Casimir bounds for V₁₀Cr₂ as a 12-site fragment of the body-centred cubic lattice

Sites 1, 2, 3, 4, 6, 8…12 are V⁴⁺ (s = 1/2); sites 5, 7 are Cr³⁺ (s = 3/2). H = Σ J Sᵢ·Sⱼ over 15 bonds (model values, cm⁻¹):
J = 200 on 1–3, 1–4, 2–4, 3–6, 4–8, 6–9, 6–10, 8–9, 8–11, 9–12, 11–12
J = 10 on 1–5, 2–5, 3–7, 7–10
Bound E₀, the lowest of its 16,384 energies, by splitting H into solvable pieces.

Bounds are rounded outwards (lower ones down, upper ones up). Gaps, the slack and its shares come from the printed numbers.

If H is a sum of pieces, E₀ is at least the sum of their lowest eigenvalues. S(A) sums the spins on the sites A, so S(A)² = Σ s(s+1) + 2Σ Sᵢ·Sⱼ. Two such spins of sizes a and b, coupled to c (written a ⊗ b → c), have S(A)·S(B) = [c(c+1) − a(a+1) − b(b+1)]/2. Images are under (1 3)(2 10)(4 6)(5 7)(8 9)(11 12).

Minimizing each bond, E₀ ≥ −11×200×(1/2)×(1/2 + 1) − 4×10×(1/2)×(3/2 + 1) = −1700. That would need S₁·S(3,4,5) = −2×0.75 − 1.25 = −2.75, below its minimum −1.75.

A star is a site with some of its neighbours. A linear program shares the couplings among stars:
  10 S₁·S(3,4,5) ≥ −10×(1/2)×(5/2 + 1) = −17.5; likewise S₃·S(1,6,7)
  190 S₄·S(1,2,8) ≥ −190×(1/2)×(3/2 + 1) = −237.5; likewise S₆·S(3,9,10)
  10 S₈·S(4,9,11) ≥ −10×(1/2)×(3/2 + 1) = −12.5; likewise S₉·S(6,8,12)
  10 S₂·S(4,5) ≥ −10×(1/2)×(2 + 1) = −15; likewise S₁₀·S(6,7)
  90 S₈·S(9,11) ≥ −90×(1/2)×(1 + 1) = −90; likewise S₉·S(8,12)
  100 S₁₁·S(8,12) ≥ −100×(1/2)×(1 + 1) = −100; likewise S₁₂·S(9,11)
  180 S₁·S₃ ≥ −180×(1/2)×(1/2 + 1) = −135
Pairs in several pieces get their full J: 180 + 2×10 = 200 on 1–3; 190 + 10 = 200 on 1–4, 2–4, 4–8; 2×90 + 2×10 = 200 on 8–9; 100 + 90 + 10 = 200 on 8–11; 2×100 = 200 on 11–12 (and pairs equivalent by symmetry). So E₀ ≥ −2×17.5 − 2×237.5 − 2×12.5 − 2×15 − 2×90 − 2×100 − 135 = −1080. Bicliques such as S(1,2)·S(4,5) gain nothing.

Any state's mean energy bounds E₀ from above. A collinear state with 3, 4, 5, 9, 10, 11 down satisfies every bond and gives −11×50 − 4×7.5 = −580. In a coupled state Sᵢ acts as gᵢS(A) (projection theorem), with g = 1 at first. Joining A to B adds the energy K times the product S(A)·S(B), where K = Σ J gᵢgⱼ over the bonds between them:
  Align S(1,2) to 1: g = 1/2.
  Align S(3,10) to 1: g = 1/2.
  Align S(8,12) to 1: g = 1/2.
  Align S(9,11) to 1: g = 1/2.
  S₅ with S₇, 3/2 ⊗ 3/2 → 0: product (0 − 3.75 − 3.75)/2 = −3.75, K = 0, energy 0.
  S(8,12) with S(9,11), 1 ⊗ 1 → 0: product (0 − 2 − 2)/2 = −2, K = 4×200×(1/2)×(1/2) = 200, energy −400.
  S(1,2) with S₄, 1 ⊗ 1/2 → 1/2: product (0.75 − 2 − 0.75)/2 = −1, K = 2×200×(1/2) = 200, energy −200; g scales by (2 − 1)/0.75 = 4/3 and −1/3.
  S(3,10) with S₆, 1 ⊗ 1/2 → 1/2: product (0.75 − 2 − 0.75)/2 = −1, K = 2×200×(1/2) = 200, energy −200; g scales by (2 − 1)/0.75 = 4/3 and −1/3.
  S(1,2,4) with S(3,6,10), 1/2 ⊗ 1/2 → 0: product (0 − 0.75 − 0.75)/2 = −0.75, K = 200×(2/3)×(2/3) = 800/9, energy −200/3.
So E₀ ≤ −400 − 2×200 − 200/3 = −2600/3, with S = 0.

method | certified E₀ | relative gap to −950.11
15 bonds | ≥ −1700.00 | 79%
+ 30 stars | ≥ −1080.00 | 14%
+ 3 bicliques | ≥ −1080.00 | 14%
+ mixtures of S(A)², S(B)², S(A)·S(B) on pairs, ≤ 6 connected sites, stars or bicliques (0.2 s) | ≥ −1080.00 | 14%
SDP, ⟨O†O⟩ ≥ 0 for O linear in the spins (36 moments, <0.1 s) | ≥ −1717.09 | 81%
SDP, O quadratic (857 moments, 0.6 s) | ≥ −955.38 | 0.55%
collinear | ≤ −580.00 | 39%
coupled | ≤ −866.66 | 8.8%
diagonalization (blocks ≤ 736, 0.3 s) | −950.12 to −950.11 | 0

Uncertified ⟨Sᵢ·Sⱼ⟩, averaged over images, in the ground state (coupled state in brackets): −0.57 (−0.33) on 1–3, −0.30 (−0.50) on 1–4, −0.39 (0.00) on 1–5, −0.58 (−0.50) on 2–4, −0.43 (0.00) on 2–5, −0.24 (0.00) on 4–8, −0.44 (−0.50) on 8–9, −0.46 (−0.50) on 8–11, −0.51 (−0.50) on 11–12. The last split's slack, −950.11 + 1080 = 129.89, divides among its pieces by how far their means in that state (from unrounded correlations) exceed their minima:
piece | mean | minimum | share with images
190 S₄·S(1,2,8) | −212.6 | −237.5 | 38%
180 S₁·S₃ | −102.7 | −135 | 25%
90 S₈·S(9,11) | −80.5 | −90 | 15%
10 S₁·S(3,4,5) | −12.6 | −17.5 | 8%
10 S₂·S(4,5) | −10.1 | −15 | 8%
100 S₁₁·S(8,12) | −96.5 | −100 | 5%
10 S₈·S(4,9,11) | −11.3 | −12.5 | 2%
Rounding makes the shares total 101%.

Diagonalization finds S = 0 for the ground state. It puts other total spins, led by 1, above −949.14, so at least 0.97 cm⁻¹ higher.